Can H₁₁¹⁰⁺ as a centred octahedron with a larger concentric tetrahedron hold together at any size?

Nucleus 1 (charge 1) is at the origin; nuclei 2–7 (charge 1) are 0.8a from the origin along ±x, ±y and ±z; nuclei 8–11 (charge 1) are 1.2a from the origin along (1,1,1), (1,−1,−1), (−1,1,−1) and (−1,−1,1). They are held fixed. An electron in ℝ³, at distances r₁, …, r₁₁ from them, has H = −½Δ − 1/r₁ − … − 1/r₁₁ in atomic units. Does its ground energy E(a), plus the nuclear repulsion, ever fall below hydrogen's −0.5? If the charges are multiplied by t, below which t* does some size fall under the scaled atom's −0.5t²?

Bounds are rounded outwards (lower ones down, upper ones up), with coefficients of −1/a² rounded up and sizes after "up to" rounded down. The gap comes from the printed bounds.

The point group Td makes the sites within {2–7} and {8–11} equivalent. The repulsion is u/a with u = 6/0.8 + 12/0.986 + 12/1.13 + 4/1.2 + 3/1.6 + 12/1.79 + 6/1.96, which with exact distances is between 45.2 and 45.3. So H₁₁¹⁰⁺ can be bound only where B = a(−0.5 − E) exceeds u.

Large a. For any vector field F, ‖∇ψ + Fψ‖² ≥ 0 shows that E is above the least value of W = potential + ½div F − ½F². Take F radial, of size Z(1 − r²/(0.4a)²), within 0.4a of each nucleus Z, and zero elsewhere. There the other charges Z′, at distances xa, attract by at most Φ/a + Gr/a², with Φ = Σ Z′/x and G = Σ Z′/(x(x − 0.4)). So W ≥ −Z²/2 − Φ/a − Gr/a² + (Z²r²/2 − 2Zr)/(0.4a)². Minimizing over r leaves −Z²/2 − Φ/a − (2 + 0.16G/Z)²/(0.32a²). Outside, W is harmonic, and it jumps up on leaving a sphere, so it is no lower. With exact distances and Φ and G rounded up, E is above the least of these:
site 1: Φ = 6/0.8 + 4/1.2 ≈ 10.84 and G = 6/(0.8×0.4) + 4/(1.2×0.8) ≈ 22.92, giving −0.5 − 10.84/a − 101/a²;
site 2: Φ = 1/0.8 + 2/0.986 + 4/1.13 + 1/1.6 + 2/1.79 ≈ 8.56 and G = 1/(0.8×0.4) + 2/(0.986×0.586) + 4/(1.13×0.731) + 1/(1.6×1.2) + 2/(1.79×1.39) ≈ 12.76, giving −0.5 − 8.56/a − 51.1/a²;
site 8: Φ = 3/0.986 + 1/1.2 + 3/1.79 + 3/1.96 ≈ 7.09 and G = 3/(0.986×0.586) + 1/(1.2×0.8) + 3/(1.79×1.39) + 3/(1.96×1.56) ≈ 8.44, giving −0.5 − 7.09/a − 35.1/a².

Small a. E rises with a (Lieb–Simon) from the united atom's −60.5, so B ≤ u up to a = 45.2/60 ≥ 0.75. Birman–Schwinger floors carry that on. They keep 2 shells of Sturmians a site, and overstate the attraction by giving all later shells the next one's strength, 1/3:
E(0.75) ≥ −13.7 covers a ≤ 45.2/13.2, so up to 3.4.
From 3.4 on, the large-a formula gives B ≤ 40.6 ≤ 45.2. So no size of this H₁₁¹⁰⁺ is bound. With 1 shell the steps only get to 2.5. It takes one step with 2 shells (10 ms) and one step with 3 shells (20 ms).

Charges times t, at size a/t, have t² times the energy and t³ times the repulsion, so t* = sup B/u. (Below it the cluster beats one atom and bare nuclei, though it may still break up in other ways.) The floors below use 17 shells, or where starred Neumann bracketing with a sphere around each nucleus. Between rows E rises, and a²E lies above its chord, being a minimum of functions linear in a. That gives a ceiling on B throughout the stretch from the row before. The last column, from Gaussians, is uncertified.
a | E ≥ | B ≤ | B ≤, throughout | B ≈
0.6 | −15.21 | 8.9 | 9.2 | 8.8
1.2 | −8.849 | 10.1 | 10.1 | 10.0
1.8 | −6.320 | 10.5 | 10.5 | 10.5
2.4 | −4.953 | 10.7 | 10.7 | 10.7
3 | −4.097 | 10.8 | 10.8 | 10.8
3.6 | −3.510 | 10.9 | 10.9 | 10.8
4.8 | −2.765 | 10.9 | 11.0 | 10.8
6 | −2.315 | 10.9 | 11.0 | 10.8
7.2 | −2.018 | 11.0 | 11.0 | 10.8
9.6 | −1.658 | 11.2 | 11.2 | 10.8
12 | −1.459 | 11.6 | 11.6 | 10.8
14.4 | −1.344 | 12.2 | 12.2 | 10.8
18 | −1.260 | 13.7 | 13.7 | 10.8
24 | −1.087* | 14.1 | 14.2 | 10.8
30 | −0.9519* | 13.6 | 14.1 | 10.8
36 | −0.8639* | 13.2 | 13.6 | 10.8
Beyond 36, the large-a formula gives B ≤ 13.7. As a → ∞, hydrogen's 1s orbital takes B to its Φ, at least 10.8. The ceiling 14.2 comes from 18 ≤ a ≤ 24. So 10.8/45.3 ≤ t* ≤ 14.2/45.2, or t* is in [0.238, 0.315], a gap of 32% of the lower end.